Bounds on ground-state correlations in the Kondo–Heisenberg model on the Lieb lattice at n = 7/9

Spin-½ electrons move on an infinite two-dimensional lattice with sites A, B and C in each cell. Each site i also has a localized spin ½, labelled i′. Each cell's bonds, with the far end's cell offset in brackets, are A–B, A–C, B–A(1,0), C–A(0,1). Coordination numbers are 4 for A, and 2 for B and C.

  H = Σ_bonds [−t T_ij + J′ S_i′·S_j′] + Σ_sites J_K S_i·S_i′,

with T_ij = Σ_σ (c†_iσ c_jσ + h.c.), n_i = n_i↑ + n_i↓ and S_i the spin at i. Here t = 1, J′ = 0.5 and J_K = 4. There are n = 7/9 electrons per site, or 7/3 per cell, and e is the ground-state energy per site. What can be proved about ⟨S(B00)·S(B00′)⟩ and ⟨d(B00)⟩, with d_i = n_i↑ n_i↓, and about other local means, in any ground state averaged over the translations and point symmetries of H? Sites are named by position, so B10 is site B of cell (1,0).

Bounds and proved ranges are rounded outwards (lower ends down, upper ends up). Percentages and ratios come from the printed numbers.

Averaging also over spin rotations changes none of the means bounded here. The state's expectation values (moments) have the given density, and obey four more kinds of constraint. Minimizing and maximizing a mean over all symmetric moments that do so is a semidefinite program, whose dual certifies the range.

Positivity: ⟨O†O⟩ ≥ 0 for every O on one bond, and for all linear combinations of the following. Operators are taken from windows: those of radius 0 to 2, counted in bonds, around the sites A00 B00 hold 2, 6 and 12 sites. The largest supplies c_i; {b_i, S_i′ c_i}. That of radius 1 supplies S_i; {n_i, n_i², S_i S_i′}; c_i c_i; c†_i c_j; c_i c_j; ñ_i c_j; S_i c_j; c†_i c_j c_j. Here a pair i, j is a bond; ñ_i = n_i − 1; b_iσ = (2n_i,−σ − 1)c_iσ. Adjoints and all spin components are included, and an index may be primed. These involve 903 moments and give e ≥ −2.865.

Energy: a ground state lies below every trial state. Uncorrelated sites, filled at random so as to minimize just the on-site terms, have energy −7/3. A Fermi sea among frozen local spins (a net spin of 0.11 per site) gives e ≤ −1.734. Separate strips holding 7/8 of the bonds, in matrix-product states of bond dimension 120, give e ≤ −2.722. So the moments' energy is held below −2.722.

Stationarity: ⟨[H, O]⟩ = 0 for every number-conserving O. A search among O of low degree gave 14 independent equations with no new moments, raising the bound to −2.861. An example follows. We write S_ij = ½ c†_i σ c_j + h.c. (σ being the Pauli matrices).
O = Σ_σ c†_iσ c_jσ − h.c., with i = B10, j = A10, gives after merging equivalent terms
  −2⟨n(A10)⟩ + 2⟨n(B10)⟩ + 2⟨T(B10,C10)⟩ − ⟨T(A10,A20)⟩ + ⟨T(B00,B10)⟩ − 4⟨S(A10′)·S(A10,B10)⟩ + 4⟨S(B10′)·S(A10,B10)⟩ = 0.
Without stationarity, the moments found at the lowest and highest ⟨S(B00)·S(B00′)⟩ make it 0.64 and −0.09.

Stability: the state is a ground state of H − μN for some chemical potential μ, so ⟨O†[H − μN, O]⟩ ≥ 0. This is imposed for linear combinations of one-site operators from the window of radius 1. Since μ is unknown, they have to conserve N. For Hermitian O it is the sum rule ⟨[O, [H, O]]⟩ ≥ 0, and with X_ij = Σ_σ (c†_iσ c_jσ + h.c.) n_i,−σ:
  O = n(B00) gives 2⟨T(A00,B00)⟩ ≥ 0;
  O = d(B00) gives 2⟨X(B00,A00)⟩ ≥ 0;
  O = Sᶻ(B00) gives 0.5⟨T(A00,B00)⟩ − (8/3)⟨S(B00)·S(B00′)⟩ ≥ 0.

The table has the proved ranges as constraints are added, and then as some are weakened again.
constraints | ⟨S(B00)·S(B00′)⟩ | ⟨d(B00)⟩ | seconds
single bonds and energy | −0.732 to 0.024 | 0.000 to 0.281 | 0.1
positivity and energy | −0.698 to −0.359 | 0.000 to 0.104 | 3
+ stationarity | −0.676 to −0.394 | 0.001 to 0.067 | 4
+ stability | −0.676 to −0.394 | 0.001 to 0.067 | 6
all four, with the mean-field ceiling −1.734 | −0.699 to 0.006 | 0.000 to 0.327 | 6
no energy ceiling | −0.699 to 0.034 | 0.000 to 0.501 | 6
no energy ceiling and no stability | −0.701 to 0.244 | 0.000 to 0.524 | 3
For ⟨S(B00)·S(B00′)⟩, stationarity narrows the range by 17%. With no ceiling it is 2.6 times as wide, and there stability cuts 22% of the range. For ⟨d(B00)⟩, stationarity narrows the range by 37%. With no ceiling it is 7.6 times as wide.

With all constraints, and P_ij = c†_i↑ c†_i↓ c_j↓ c_j↑ + h.c., the proved ranges are these, beside uncertified values.
mean | bonds apart | proved range | best trial state | mean field
⟨n(B00)⟩ | 0 | 0.666 to 0.951 | 0.833 | 0.667
⟨n(A00)⟩ | 0 | 0.433 to 1.001 | 0.668 | 1.000
⟨d(B00)⟩ | 0 | 0.001 to 0.067 | 0.011 | 0.069
⟨d(A00)⟩ | 0 | 0.001 to 0.144 | 0.024 | 0.191
⟨T(A00,B00)⟩ | 1 | 0.321 to 0.691 | 0.410 | 0.849
⟨T(B00,C00)⟩ | 2 | −0.325 to 0.423 | −0.018 | 0.242
⟨S(B00)·S(B00′)⟩ | 0 | −0.676 to −0.394 | −0.601 | −0.102
⟨S(A00)·S(A00′)⟩ | 0 | −0.622 to −0.140 | −0.425 | −0.121
⟨S(A00′)·S(B00′)⟩ | 1 | −0.385 to 0.100 | −0.012 | −0.250
⟨S(A00)·S(B00)⟩ | 1 | −0.139 to 0.037 | −0.020 | −0.117
⟨S(A00′)·S(A10′)⟩ | 2 | −0.628 to 0.250 | −0.043 | 0.250
⟨S(B00)·S(B10)⟩ | 2 | −0.207 to 0.211 | −0.0003 | 0.039
⟨n(A00) n(B00)⟩ | 1 | 0.340 to 0.754 | 0.510 | 0.576
⟨n(A00) n(A10)⟩ | 2 | 0.000 to 1.077 | 0.436 | 0.997
⟨n(B00) n(C00)⟩ | 2 | 0.243 to 0.941 | 0.686 | 0.437
⟨P(A00,B00)⟩ | 1 | −0.050 to 0.111 | 0.012 | 0.090

The sign of the spin correlation is antiferromagnetic for ⟨S(B00)·S(B00′)⟩ and ⟨S(A00)·S(A00′)⟩, and left open for ⟨S(A00′)·S(B00′)⟩, ⟨S(A00)·S(B00)⟩, ⟨S(A00′)·S(A10′)⟩ and ⟨S(B00)·S(B10)⟩. The ranges exclude the mean-field value of ⟨d(B00)⟩, ⟨d(A00)⟩, ⟨T(A00,B00)⟩, ⟨S(B00)·S(B00′)⟩ and ⟨S(A00)·S(A00′)⟩. The energy itself is known to 36% of the 0.389 gained over the uncorrelated sites: −2.861 ≤ e ≤ −2.722.